Critical couplings of the Gaussian well, from Birman–Schwinger traces

In the continuum in three dimensions, H = −∇² − g v(r) (ħ = 1, mass ½), with v(r) = e^(−r²). Bound states with ℓ = 3 appear at couplings g₁ < g₂ < …. Bound the first two from the sums Tₙ = Σⱼ gⱼ⁻ⁿ, then repeat for ℓ = 4 and for ℓ = 5.

Bounds are rounded outwards (lower ones down, upper ones up). Percentages come from the printed numbers.

At zero energy the radial function is r³f, with f″ + 8f′/r = −g v f and f(0) = 1. It decays when the Jost function D(g) = f(∞) vanishes. Expanding f = Σ(−g)ⁿfₙ gives f₀ = 1 and fₙ₊₁(r) = ∫₀^r s v(s) [1 − (s/r)⁷] fₙ(s) ds/7, and these nested integrals were enclosed with piecewise Taylor polynomials in 0.5 s. With D = Σ(−g)ⁿdₙ:

d₁ = ∫ r v dr/7 = 1/14 ≈ 0.07142857
d₂ ≈ 0.002199594, d₃ ≈ 0.00003956070, d₄ ≈ 4.737907×10⁻⁷, d₅ ≈ 4.075769×10⁻⁹, d₆ ≈ 2.648362×10⁻¹¹

Decimals are shown rounded, and later steps use unrounded values. D is the determinant Π(1 − g/gⱼ) of a positive kernel, so T₁ = d₁, T₂ = d₁T₁ − 2d₂, and so on by Newton's identities:

T₂ ≈ 0.0051020408 − 0.0043991885 ≈ 0.0007028523
T₃ ≈ 0.000050203734 − 0.000157113876 + 0.000118682091 ≈ 0.00001177195
T₄ ≈ 8.408534×10⁻⁷ − 1.5459898×10⁻⁶ + 2.8257641×10⁻⁶ − 1.8951630×10⁻⁶ ≈ 2.254647×10⁻⁷
T₅ ≈ 4.553082×10⁻⁹, T₆ ≈ 9.421558×10⁻¹¹

Positivity means Tₙ^(−1/n) < g₁ < Tₙ₋₁/Tₙ. By Bonferroni's inequalities, the first zero of D cut off at order n is a lower bound for odd n and an upper one for even n. A validated node count gives 47.107 < g₁ < 47.108, and brackets give each printed bound's relative error, from the middle of that interval.

n | Tₙ^(−1/n) | Tₙ₋₁/Tₙ | zero at order n
1 | 14.0 (70%) | none | 14.0 (70%)
2 | 37.7 (20%) | 101.7 (116%) | none
3 | 43.9 (6.8%) | 59.8 (27%) | 24.1 (49%)
4 | 45.8 (2.8%) | 52.3 (11%) | none
5 | 46.59 (1.1%) | 49.6 (5.3%) | 34.6 (27%)
6 | 46.87 (0.50%) | 48.4 (2.7%) | none

Four traces also define a 2×2 Ritz problem, (T₁ − gT₂)(T₃ − gT₄) = (T₂ − gT₃)², or g² − 393.7074g + 17438.88 = 0. Its roots G₁ ≈ 50.86569 and G₂ ≈ 342.84 give g₁ ≤ 50.9, 1.4 times closer than T₃/T₄, and g₂ ≤ 343. Taking G₂⁻⁴ ≈ 7.24×10⁻¹¹ out of T₄ raises that trace's bound from 45.8913 to g₁ ≥ 45.8949, which removes 0.30% of its error. Taking G₁⁻³ ≈ 7.5985×10⁻⁶ out of T₃ gives g₂ ≥ 62.1, which is 27% below the node count's g₂ ≈ 85.627.

For ℓ = 4, the kernel is [1 − (s/r)⁹]/9:
d₁ = ∫ r v dr/9 = 1/18 ≈ 0.05555556
d₂ ≈ 0.001375624, d₃ ≈ 0.00002043235, d₄ ≈ 2.065104×10⁻⁷
T₂ ≈ 0.00308641975 − 0.00275124842 ≈ 0.0003351713
T₃ ≈ 0.0000186206297 − 0.0000764235672 + 0.0000612970558 ≈ 3.494118×10⁻⁶
T₄ ≈ 1.9411768×10⁻⁷ − 4.6106980×10⁻⁷ + 1.13513066×10⁻⁶ − 8.2604171×10⁻⁷ ≈ 4.213683×10⁻⁸
Then g² − 611.1218g + 42721.78 = 0, so 69.8 ≤ g₁ ≤ 80.6 and, from T₄, 85 ≤ g₂ ≤ 531.

For ℓ = 5, the kernel is [1 − (s/r)¹¹]/11:
d₁ = ∫ r v dr/11 = 1/22 ≈ 0.04545455
d₂ ≈ 0.0009406050, d₃ ≈ 0.00001188695, d₄ ≈ 1.037879×10⁻⁷
T₂ ≈ 0.0020661157 − 0.0018812100 ≈ 0.0001849057
T₃ ≈ 8.404806×10⁻⁶ − 0.000042754772 + 0.000035660851 ≈ 1.310885×10⁻⁶
T₄ ≈ 5.958566×10⁻⁸ − 1.7392325×10⁻⁷ + 5.4031592×10⁻⁷ − 4.1515151×10⁻⁷ ≈ 1.082682×10⁻⁸
Then g² − 880.8413g + 89571.62 = 0, so 98.0 ≤ g₁ ≤ 118 and, from T₄, 115 ≤ g₂ ≤ 764.

In these two cases node counts give g₁ ≈ 72.733 and 103.78, and g₂ ≈ 118.98 and 157.74, so g₂/g₁ goes from 1.82 to 1.64 and 1.52. Bargmann's 1/T₁ now falls short of g₁ by 75% and 79%, and T₂^(−1/2) by 25% and 29%. These intervals don't order the second ℓ = 3 level and the first ℓ = 5 level, which the node count puts at g ≈ 85.627 and 103.78.